Exactly solvable pieces for the spin-1 Heisenberg model on the pendant-spin square-octagon lattice, J = (1, 1, 1/3)

Spins 1 sit on the infinite square-octagon lattice with one extra site hanging from every site. Its 2D cell has eight sites (A1 to A4, B1 to B4), and A3(0,−1) is A3 shifted by (0,−1) cells. Each cell's ten bonds form three symmetry classes:
class 1, J₁ = 1: A1–A2, A1–A4, A2–A3, A3–A4 (making squares)
class 2, J₂ = 1: A1–A3(0,−1), A2–A4(−1,0) (making dimers)
class 3, J₃ = 1/3: A1–B1, A2–B2, A3–B3, A4–B4 (to the pendant sites, making dimers)
H = Σ J Sᵢ·Sⱼ counts each bond once, with ħ = 1. Bound the ground-state energy per site, e.

Decimal bounds are rounded outwards (lower ones down, upper ones up). Gaps and percentages come from the printed numbers.

Let cₖ be the mean of ⟨S·S⟩ over class k. The classes have 1/2, 1/4 and 1/2 bonds per site, so e = (1/2)c₁ + (1/4)c₂ + (1/6)c₃. An operator inequality on a small piece, averaged over its symmetry copies, constrains c₁, c₂ and c₃ in any state. Minimizing e under such constraints gives a lower bound. A piece's sites are numbered as listed, and a sum of spins shares its letter with its quantum number.

Single bonds allow −2 ≤ c₁, c₂, c₃ ≤ 1, so e ≥ −11/6, with the optimum c = (−2, −2, −2).

Stars.
(a) On the three-arm star {A1, A2, A4, A3(0,−1)}, K = S₂+S₃+S₄ and T = S₁+K give S₁·K = (1/2)T(T+1) − (1/2)K(K+1) − 1, with minimum −4 at (K, T) = (3, 2) (next −3 at (2, 1), then −2 at (1, 0)). Its bonds 1–2, 1–3 (class 1) and 1–4 (class 2) give 2c₁ + c₂ ≥ −4, which the last optimum's −6 violates.
(b) On the four-arm star {A1, A2, A4, B1, A3(0,−1)}, K = S₂+S₃+S₄+S₅ and T = S₁+K give S₁·K = (1/2)T(T+1) − (1/2)K(K+1) − 1, with minimum −5 at (K, T) = (4, 3) (next −4 at (3, 2), then −3 at (2, 1)). Its bonds 1–2, 1–3 (class 1), 1–5 (class 2) and 1–4 (class 3) give 2c₁ + c₂ + c₃ ≥ −5, which the last optimum's −8 violates.
By (a) and (b), e = (1/12)(2c₁ + c₂) + (1/6)(2c₁ + c₂ + c₃) ≥ −1/3 − 5/6 = −7/6, now at c = (−1, −2, −1).

Complete multipartite pieces.
(c) On the square {A1, A3, A2, A4} (opposite corners first), K = S₁+S₂, L = S₃+S₄ and T = K+L give K·L = (1/2)T(T+1) − (1/2)L(L+1) − (1/2)K(K+1), with minimum −6 at (K, L, T) = (2, 2, 0) (next −5 at (2, 2, 1)). Its four bonds of class 1 give 4c₁ ≥ −6, which the last optimum's −4 satisfies.
They gain nothing, as c = (−1, −2, −1) still satisfies the one inequality kept for these pieces.

Trial states give upper bounds.
Put A2, A4, B1 and B3 down and A1, A3, B2 and B4 up, reversing with each step along the first or second axis. Then 4 of 4, 2 of 2 and 4 of 4 bonds are antiparallel, so c = (−1, −1, −1) and e ≤ −11/12 < −0.9166.
On each antiparallel bond, with i up and j down, now apply exp(−2iθ SˣᵢSʸⱼ), and write s = sin θ, u = cos θ. These gates commute, and a partner of spin S shortens a site's mean spin by u^(2S). Summing 2S over a site's partners gives m = 8 (A1, A2, A3, A4) and 2 (B1, B2, B3, B4). With g = uᵐ⁻¹, a gated bond's ⟨S·S⟩ is multiplied by gᵢgⱼ + s(gᵢ + gⱼ):
  c₁ = −u¹⁴ − 2su⁷
  c₂ = −u¹⁴ − 2su⁷
  c₃ = −u⁸ − su − su⁷
At s = 0.14, c ≈ (−1.1319, −1.1319, −1.1931) and e ≤ −1.0477.
Or isolate the square {A1, A3, A2, A4}, repeated in every cell, and leave the other four spins unpolarized. Rotation-averaged ground states make all other bonds vanish. On {A1, A3, A2, A4}, the levels are those of (c). So e ≤ (−6)/8 = −3/4 = −0.75.

Each row keeps the pieces above it, except in the last column. Gaps run from the exact fractions above to the −1.0477 of the gated state, relative to its magnitude.
pieces added | inequalities kept for these pieces (the strongest for each left side) | e ≥ | gap | e ≥ from these and single bonds
single bonds | 6 | −1.8334 | 75% | −1.8334
stars | 8 | −1.1667 | 11% | −1.1667
complete multipartite pieces | 1 | −1.1667 | 11% | −1.5834
The last column also rests on:
  for complete multipartite pieces, e = (1/4)c₂ + (1/6)c₃ + (1/8)(4c₁) ≥ −1/2 − 1/3 − 3/4 = −19/12
Of the inequalities kept in all rows together, six aren't printed above, as no bound in the table needs them.

So −1.1667 ≤ e ≤ −1.0477. The gated state leaves slack 0.6043 in (a) and 0.4112 in (b). Multiplied by 1/12 and 1/6, that is 42% and 58% of the gap of 0.1190. With e ≤ −1.0477, the inequalities above force −1.500 ≤ c₁ ≤ −0.428; c₂ ≤ 0.143; c₃ ≤ −0.286.

Varying J₂ alone also uses:
  2c₁ + c₃ ≥ −4, from equal weights on the three-arm star {A1, A2, A4, B1}
The bound is then a broken line:
J₂ | optimal c | e ≥
0 to 1 | (−3/2, −1, −1) | −11/12 − (1/4)J₂
1 to 2 | (−1, −2, −1) | −2/3 − (1/2)J₂